Delsarte–Yudin bounds for 52 pure states on ℂP² with the Yukawa repulsion exp(−2.5r)/r

N = 52 pure states of a system with 3 levels act as classical particles. Unit vectors x and y have the distance r = √(1 − |⟨x,y⟩|²). The energy E sums exp(−2.5r)/r over all 1326 pairs, and E₀ is its minimum.

Bounds are rounded outwards (lower ones down, upper ones up). Gaps come from the printed bounds, and shares of the gap are rounded so that they add up.

Write exp(−2.5r)/r as f(t), with t = |⟨x,y⟩|². The zonal polynomials of ℂP² are P₁ = (3t − 1)/2, P₂ = (10t² − 8t + 1)/3, P₃ = (35t³ − 45t² + 15t − 1)/4, P₄ = (126t⁴ − 224t³ + 126t² − 24t + 1)/5, P₅ = (462t⁵ − 1050t⁴ + 840t³ − 280t² + 35t − 1)/6, … By the addition theorem, each structure factor S_k = 1 + (1/26) Σ_pairs P_k(t) is a sum of squares. For h = Σ c_k P_k,
E = 1352 c₀ − 26 h(1) + Σ_pairs (f − h) + 26 Σ_(k≥1) c_k S_k,
so E₀ ≥ 1352 c₀ − 26 h(1) if h ≤ f and c₁, c₂, … ≥ 0.

Where should h touch f? The uniform moments are ⟨t^j⟩ = 1/3, 1/6, 1/10, 1/15, 1/21, … If S₁ to S_m vanished, a particle's 51 partners would have Σ t^j = 52⟨t^j⟩ − 1 = 49/3, 23/3, 21/5, 37/15, 31/21, … up to j = m. Rule m, the Gauss or Radau quadrature for these sums, puts w partners at each root t of a polynomial. As f's derivatives are nonnegative, its Hermite interpolant there is an h ≤ f. Each has c_k ≥ 0, and proves E₀ ≥ 26 Σ w f. The last column is the rule's own 1 + Σ w P_(m+1)(t), which no real configuration can make negative. All entries are calculated from the unrounded t and w.
m | polynomial | t (w) | f(t) | lower bound | S_(m+1)
1 | 153t − 49 | 0.320 (51) | 0.1544 | 204.7 | −8.1
2 | t(49t − 23) | 0 (16.2), 0.469 (34.8) | 0.08208, 0.2222 | 235.6 | −5.3
3 | 215t² − 154t + 17 | 0.136 (29.85), 0.580 (21.15) | 0.1054, 0.3052 | 249.62 | −1.6
4 | t(85t² − 70t + 11) | 0 (6.3), 0.211 (27.52), 0.612 (17.18) | 0.08208, 0.1223, 0.3384 | 252.104 | 0.90
At m = 5, 70t³ − 45t² + 1 has a root outside (0, 1). Rule 4 has S₆ = 4.1, S₇ = −1.4, S₈ = 0.99, S₉ = 1.1, S₁₀ = 1.5.

For an explicit h of degree 4, round the nodes to 0, 0.2, 0.2, 0.6, 0.6 (doubled where h is tangent). Calculated unrounded and shown to 6 decimals, f's divided differences are
order 0: 0.082085, 0.119493, 0.119493, 0.325305, 0.325305
order 1: 0.187041, 0.24168, 0.514528, 1.04957
order 2: 0.273196, 0.682121, 1.337604
order 3: 0.681542, 1.638708
order 4: 1.595276
h = 0.082085 + 0.187041t + 0.273196t(t − 0.2) + 0.681542t(t − 0.2)² + 1.595276t(t − 0.2)²(t − 0.6)
= 0.082085 + 0.121377t + 0.447257t² − 0.913734t³ + 1.595276t⁴
= 0.212065 + 0.44014 P₁ + 0.397057 P₂ + 0.219693 P₃ + 0.063305 P₄.
Here f − h = t(t − 0.2)²(t − 0.6)² f⁽⁵⁾(ξ)/120 ≥ 0, h(1) = 1.33226 and E₀ ≥ 252.07.

Rule 4 violates S₇ ≥ 0. Linear programs go further, with h ≤ f proved in interval arithmetic.
degree | k > 4 held at S_k ≈ 0 | nearest shells t (w) with w ≥ 0.01, uncertified | lower bound | next S_k ≤ −0.002 (k ≤ 18) | seconds
7 | 7 | 0.028 (9.09), 0.23 (25.22), 0.616 (16.69) | 252.255 | S₈ = −0.36 | 0.03
8 | 7, 8 | 0.076 (7.86), 0.242 (23.01), 0.617 (16.5) | 252.297 | – | 0.04

The best of 1000 numerical descents has, numerically, 9 kinds of site, with t from 0 to 0.697. Its verified energy gives 252.297 ≤ E₀ ≤ 252.949. Random positions average 309.71, so the correlation energy (the amount that the upper bound saves) is 56.76. Relative to the correlation energy, the gap is 85% at degree 1, 31% at 2, 5.9% at 3, 1.5% at 4, 1.2% at 7 and 1.1% at 8.

Of the remaining gap of 0.652, Σ (f − h) supplies 55.2% (all shares are uncertified, and from unrounded values). Here the trial's pairs are assigned to the relaxed optimum's nearest shell in t:
r | partners, relaxed | partners, trial | share of gap
0.619 | 16.5 | 17 | 46.7%
0.871 | 23.0 | 20.23 | 7.7%
0.961 | 7.86 | 9.54 | 0.5%
1.000 | 3.63 | 4.23 | 0.3%
The S_k supply 44.8%. Forbidding P_k at degree 8 adds the last column to the relative gap. A 0 means zero within the solvers' tolerance.
k | c_k | relaxed S_k | trial S_k | share of gap | loss
1 | 0.444 | 0 | 1.6×10⁻⁵ | 0.1% | 218%
2 | 0.405 | 0 | 0.00032 | 0.5% | 72%
3 | 0.228 | 0 | 0.0052 | 4.7% | 28%
4 | 0.0688 | 0 | 0.045 | 12.5% | 3.7%
5 | 0 | 1.2 | 1.6 | 0% | 0
6 | 0 | 3.1 | 2.2 | 0% | 0
7 | 0.00949 | 0 | 0.40 | 15.0% | 0.34%
8 | 0.00513 | 0 | 0.59 | 12.0% | 0.074%

No slack term can exceed the gap, so a ground state has every r ≥ 0.29 (by interval bounds on the last f − h; the trial's least is 0.551) and S₁ ≤ 0.652/(26c₁) ≤ 0.057.